Sharing out the kinetic energy in H₆⁵⁺ as a piece of the face-centred cubic lattice

Nuclei 1–6, each of charge 1, are fixed at (0,0,1), (0,1,0), (0,2,1), (1,0,2), (1,2,0) and (2,1,2), in units of 0.8/√2. An electron in ℝ³, at distances r₁, …, r₆ from them, has H = −½Δ − 1/r₁ − … − 1/r₆ in atomic units. How well do fragments of fewer than 6 nuclei bound its ground energy E from below?

Bounds are rounded outwards (lower ones down, upper ones up). Gaps, and the percentages of them closed, come from the printed bounds.

The point group is C₁, and no two sites are equivalent. The distances are
site | to 1 | to 2 | to 3 | to 4 | to 5 | to 6
1 | 0 | 0.8 | 1.13 | 0.8 | 1.39 | 1.39
2 | 0.8 | 0 | 0.8 | 1.39 | 0.8 | 1.6
3 | 1.13 | 0.8 | 0 | 1.39 | 0.8 | 1.39
4 | 0.8 | 1.39 | 1.39 | 0 | 1.6 | 0.8
5 | 1.39 | 0.8 | 0.8 | 1.6 | 0 | 1.39
6 | 1.39 | 1.6 | 1.39 | 0.8 | 1.39 | 0

If H is an average of Hamiltonians with charges on fewer sites, E is at least the average of their ground energies, since H's ground state is a trial state for each of these fragments. Single atoms do best with charge 6 each and the weights 1/6, 1/6, 1/6, 1/6, 1/6 and 1/6, which gives E ≥ −18. For more sites, a search with linear programs picks weights, and charges in steps of 0.5. Beyond pairs it skips some sets of sites, favouring the most spread out. Pairs are certified in spheroidal coordinates, larger fragments by Birman–Schwinger.

With nearest-neighbour pairs:
−½Δ − 3/r₁ − 3/r₂ (sites 0.8 apart) ≥ −9.119, weight 1/3
−½Δ − 3/r₃ − 3/r₅ (sites 0.8 apart) ≥ −9.119, weight 1/3
−½Δ − 3/r₄ − 3/r₆ (sites 0.8 apart) ≥ −9.119, weight 1/3
The charges add up: (1/3)(3) = 1 on {1}; (1/3)(3) = 1 on {2}; (1/3)(3) = 1 on {3}; (1/3)(3) = 1 on {4}; (1/3)(3) = 1 on {5}; (1/3)(3) = 1 on {6}. So E ≥ −(1/3)(9.119) − (1/3)(9.119) − (1/3)(9.119) ≥ −9.119.

With all pairs:
−½Δ − 3/r₁ − 3/r₅ (sites 1.39 apart) ≥ −7.043, weight 1/3
−½Δ − 3/r₂ − 3/r₆ (sites 1.6 apart) ≥ −6.627, weight 1/3
−½Δ − 3/r₃ − 3/r₄ (sites 1.39 apart) ≥ −7.043, weight 1/3
The charges add up: (1/3)(3) = 1 on {1}; (1/3)(3) = 1 on {2}; (1/3)(3) = 1 on {3}; (1/3)(3) = 1 on {4}; (1/3)(3) = 1 on {5}; (1/3)(3) = 1 on {6}. So E ≥ −(1/3)(7.043) − (1/3)(6.627) − (1/3)(7.043) ≥ −6.905.

With triples:
−½Δ − 2/r₁ − 2/r₃ − 1.5/r₆ (sites 1.13, 1.39, 1.39 apart) ≥ −5.372, weight 13/35
−½Δ − 2/r₁ − 2/r₃ − 2/r₆ ≥ −5.857, weight 1/35
−½Δ − 2/r₁ − 2/r₅ − 1.5/r₆ (sites 1.39, 1.39, 1.39 apart) ≥ −5.038, weight 1/35
−½Δ − 2.5/r₁ − 2.5/r₅ − 2/r₆ ≥ −6.973, weight 2/35
−½Δ − 2/r₂ − 1.5/r₃ − 2/r₆ (sites 0.8, 1.6, 1.39 apart) ≥ −5.435, weight 4/35
−½Δ − 2/r₂ − 2.5/r₄ − 2/r₅ (sites 1.39, 0.8, 1.6 apart) ≥ −6.751, weight 27/70
−½Δ − 2/r₃ − 2.5/r₄ − 2/r₅ (sites 1.39, 0.8, 1.6 apart) ≥ −6.751, weight 1/70
The charges add up: (13/35)(2) + (1/35)(2) + (1/35)(2) + (2/35)(2.5) = 1 on {1}; (4/35)(2) + (27/70)(2) = 1 on {2}; (13/35)(2) + (1/35)(2) + (4/35)(1.5) + (1/70)(2) = 1 on {3}; (27/70)(2.5) + (1/70)(2.5) = 1 on {4}; (1/35)(2) + (2/35)(2.5) + (27/70)(2) + (1/70)(2) = 1 on {5}; (13/35)(1.5) + (1/35)(2) + (1/35)(1.5) + (2/35)(2) + (4/35)(2) = 1 on {6}. So E ≥ −(13/35)(5.372) − (1/35)(5.857) − (1/35)(5.038) − (2/35)(6.973) − (4/35)(5.435) − (27/70)(6.751) − (1/70)(6.751) ≥ −6.027.

With quadruples:
−½Δ − 2/r₁ − 1.5/r₂ − 1.5/r₅ − 2/r₆ (sites 0.8, 1.39, 1.39, 0.8, 1.6, 1.39 apart) ≥ −6.989, weight 1/18
−½Δ − 2/r₁ − 1/r₃ − 1.5/r₅ − 1/r₆ (sites 1.13, 1.39, 1.39, 0.8, 1.39, 1.39 apart) ≥ −5.125, weight 1/18
−½Δ − 2/r₁ − 1/r₃ − 1.5/r₅ − 1.5/r₆ ≥ −5.572, weight 5/18
−½Δ − 2/r₁ − 1.5/r₃ − 1.5/r₅ − 1.5/r₆ ≥ −6.254, weight 1/9
−½Δ − 2/r₂ − 1.5/r₃ − 2/r₄ − 0.5/r₆ (sites 0.8, 1.39, 1.6, 1.39, 1.39, 0.8 apart) ≥ −6.015, weight 1/3
−½Δ − 1.5/r₂ − 2/r₄ − 1.5/r₅ − 0.5/r₆ (sites 1.39, 0.8, 1.6, 1.6, 0.8, 1.39 apart) ≥ −5.107, weight 1/6
The charges add up: (1/18)(2) + (1/18)(2) + (5/18)(2) + (1/9)(2) = 1 on {1}; (1/18)(1.5) + (1/3)(2) + (1/6)(1.5) = 1 on {2}; (1/18)(1) + (5/18)(1) + (1/9)(1.5) + (1/3)(1.5) = 1 on {3}; (1/3)(2) + (1/6)(2) = 1 on {4}; (1/18)(1.5) + (1/18)(1.5) + (5/18)(1.5) + (1/9)(1.5) + (1/6)(1.5) = 1 on {5}; (1/18)(2) + (1/18)(1) + (5/18)(1.5) + (1/9)(1.5) + (1/3)(0.5) + (1/6)(0.5) = 1 on {6}. So E ≥ −(1/18)(6.989) − (1/18)(5.125) − (5/18)(5.572) − (1/9)(6.254) − (1/3)(6.015) − (1/6)(5.107) ≥ −5.772.

All 6 nuclei together, with 8 Sturmian shells each, give −5.5226 ≤ E ≤ −5.5144 in 1.9 s. Gaps are measured from −5.5144.
fragments | site sets tried | lower | gap/(−E) | previous gap closed | added time
atoms | 6 | −18 | 226% | – | –
nearest-neighbour pairs | 6 | −9.119 | 65% | 71% | 0.2 s
all pairs | 15 | −6.905 | 25% | 61% | 0.4 s
triples | 8 | −6.027 | 9.3% | 63% | 16 s
quadruples | 6 | −5.772 | 4.7% | 50% | 33 s

By weight, the chosen pairs are 1.46 apart, against 1.16 over all 15 pairs. Searching again without one pair takes −6.905 to −7.043 for {2,6}, −6.995 for {1,5} and −6.995 for {3,4}. The pair bound lets each fragment choose its own state, with these uncertified moments:
state | ⟨−½Δ⟩ | ⟨1/r⟩ at 1 | ⟨1/r⟩ at 2 | ⟨1/r⟩ at 3 | ⟨1/r⟩ at 4 | ⟨1/r⟩ at 5 | ⟨1/r⟩ at 6
{1,5}, charges 3, 3 | 3.93 | 1.83 | – | – | – | 1.83 | –
{2,6}, charges 3, 3 | 3.95 | – | 1.76 | – | – | – | 1.76
{3,4}, charges 3, 3 | 3.93 | – | – | 1.83 | 1.83 | – | –
all 6 | 1.7 | 1.29 | 1.41 | 1.32 | 1.07 | 1.19 | 0.918
On average they pay 3.94 of kinetic energy for 10.8 of attraction, where the real state pays 1.7 for 7.2.

The nuclei repel by at least 13.96, so the −9.119 from nearest-neighbour pairs, unlike the atoms' bound, puts this geometry above −0.5, the energy of hydrogen and 5 distant bare nuclei.